Lower bounds from spin-reflection positivity for a C₁₂H₁₂ non-Kekulé diradical with one square in the Pariser–Parr–Pople model

The molecule is C₁₂H₁₂, with the SMILES [CH2]C(=C)C=CC=CC1=C([CH2])C=C1. Its 12 carbons, numbered in that order, have one π orbital each, and the 12 bonds are 1–2–3, 4–5–…–10, 11–12, 2–4, 8–12 and 9–11. The Hamiltonian is H = −t Σ hᵢⱼ + U Σ nᵢ↑nᵢ↓ + Σ Vᵢⱼ(nᵢ − 1)(nⱼ − 1), where hᵢⱼ = Σσ (c†ᵢσ cⱼσ + h.c.) hops along a bond. Here t = 2.4 eV and U = 11.26 eV. The geometry is idealized as flat, with bonds of 1.4 Å, regular rings, radial bonds from the rings and 120° angles in the chains; 1–2–4–5, 2–4–5–6, 4–5–6–7, 5–6–7–8 and 6–7–8–9 are trans. The last sum has each pair of atoms once. At r Å apart, Vᵢⱼ is Ohno's form U/√(1 + (Ur/14.4)²) rounded to 0.01 eV, which at the shortest distances gives 7.59 eV at 1.40 Å, 6.11 eV at 1.98 Å and 5.25 eV at 2.425 Å.

E(M) is the lowest energy of this finite lattice model with 12 π electrons and Sᶻ = M, that is, with total spin at least M. We certify these energies and the spin gap.

Bounds are rounded outwards (lower ones down, upper ones up), unless marked ≈. Differences and percentages come from the printed numbers, and errors marked < are rounded up.

Atoms 1, 3, 4, 6, 8, 10 and 11 form one sublattice, against five in the other, and we start from half the difference, M = 1. Exchange particles and holes for the down spins, with a sign on one sublattice. A state becomes a 792×792 matrix W, indexed by the occupations a of seven up electrons and b of seven down holes. H acts as L(W) = TW + WT + D∘W, where T is the spinless hopping, ∘ multiplies entries, and D(a, b) = ½Σᵢⱼ Vᵢⱼ(aᵢ − bᵢ)(aⱼ − bⱼ) with Vᵢᵢ = 11.26 eV. Moving one electron from atom 1 to 2 costs D = 11.26 − 7.59 = 3.67 eV. The matrix V has no eigenvalue below 1.77 eV, so the cross term −a·Vb is minus a Gram matrix.

Replacing a Hermitian W by |W| can't raise that term and changes no other, so some lowest state has W₀ ⪰ 0 (Lieb). If W ≻ 0 and L(W) ⪰ eW, then E(1) tr(W₀W) = tr(W₀L(W)) ≥ e tr(W₀W). This matrix form of Barta's bound needs only 792×792 factorizations for 627,264 amplitudes. The Hückel levels are ±5.4966, ±4.6127, ±3.4617, ±1.8910, ±1.4393 and 0 (twice) eV. W = 1 has L(W) = 2T, so the lowest seven give e ≈ 2×(−16.9013) = −33.8026 eV. The best determinant found gives −22.53288 eV and a converged Lanczos vector −23.94751 eV. Errors below are measured from the latter, as shares of the correlation energy between the two, 1.41463 eV.

The matrix exp(−βT) is a projected spin-density-wave state, and multiplying its entries by exp(−gD), a Jastrow factor, keeps it positive (β and g are in 1/eV). With tr W² = 1 and δ = 10⁻⁷ added to the diagonal, the largest e and the Rayleigh quotient bracket E(1) (a dash is below −100):

β | g = 0 | g = 0.02 | g = 0.05 | g = 0.07 | g = 0.1
0.3 | [−35, −21.4] | [−26.5, −21.1] | [−26.0, −20.5] | [−26.3, −20.0] | [−26.8, −19.1]
0.5 | [–, −22.4] | [−72, −22.6] | [−27.6, −22.7] | [−25.1, −22.6] | [−25.5, −22.2]
0.7 | [–, −22.2] | [–, −22.7] | [−40, −23.21] | [−27.1, −23.29] | [−25.4, −23.14]
1.5 | [–, −21.7] | [–, −22.4] | [−69, −23.24] | [−51, −23.54] | [−39, −23.70]
3 | [–, −21.4] | [–, −22.2] | [−94, −23.11] | [−81, −23.45] | [−69, −23.66]
10 | [–, −21.4] | [–, −22.2] | [–, −23.09] | [–, −23.43] | [–, −23.65]

The best lower bound here, at β = 0.5 and g = 0.07, errs by 81%, and the best upper bound, at β = 1.5 and g = 0.1, by 17%. The latter state's own lower bound is worse than that of W = 1. Lanczos vectors grown from W = 1 needn't be positive, so δ is tuned for their lower bounds.

steps | least eigenvalue of W | δ | E(1) ≥ | error | E(1) ≤ | error
4 | −0.03 | 0.1 | −28.81 | 344% | −19.245 | 332%
8 | −0.01 | 0.1 | −25.62 | 118% | −23.042 | 64%
12 | −0.03 | 0.3 | −28.89 | 349% | −23.804 | 10%
16 | −0.005 | 0.03 | −29.32 | 380% | −23.9377 | 0.69%
24 | −10⁻⁴ | 0.001 | −26.58 | 186% | −23.94731 | 0.014%
32 | −5×10⁻⁵ | 0.001 | −27.89 | 279% | −23.94751 | <0.0008%

After 122 Lanczos steps, W's eigenvalues begin 0.901, 0.211, 0.208, 0.149 and 0.139, and 41 of the 792 are below 10⁻⁷. With δ = 10⁻⁹ it proves −23.94754 ≤ E(1) ≤ −23.94751 eV, in 6.7 s. Other sectors go the same way.

M | size of W | free electrons | E(M) ≥ | E(M) ≤ | E(M) − E(M − 1)
0 | 924 | −33.8026 | −23.9476 | −23.9475 | –
1 | 792 | −33.8026 | −23.9476 | −23.9475 | [−0.0001, 0.0001]
2 | 495 | −30.9240 | −21.8558 | −21.8557 | [2.0917, 2.0919]
3 | 220 | −27.1420 | −19.2115 | −19.2114 | [2.6442, 2.6444]
4 | 66 | −20.2186 | −14.1722 | −14.1721 | [5.0392, 5.0394]
5 | 12 | −10.9932 | −7.8066 | −7.8065 | [6.3655, 6.3657]
6 | 1 | 0.0000 | 0.0000 | 0.0000 | [7.8065, 7.8066]

So E(1) belongs to a triplet, no state lies more than 0.0001 eV below it, and the lowest state of higher spin is 2.0917 to 2.0919 eV above it, against 2.8786 eV for free electrons.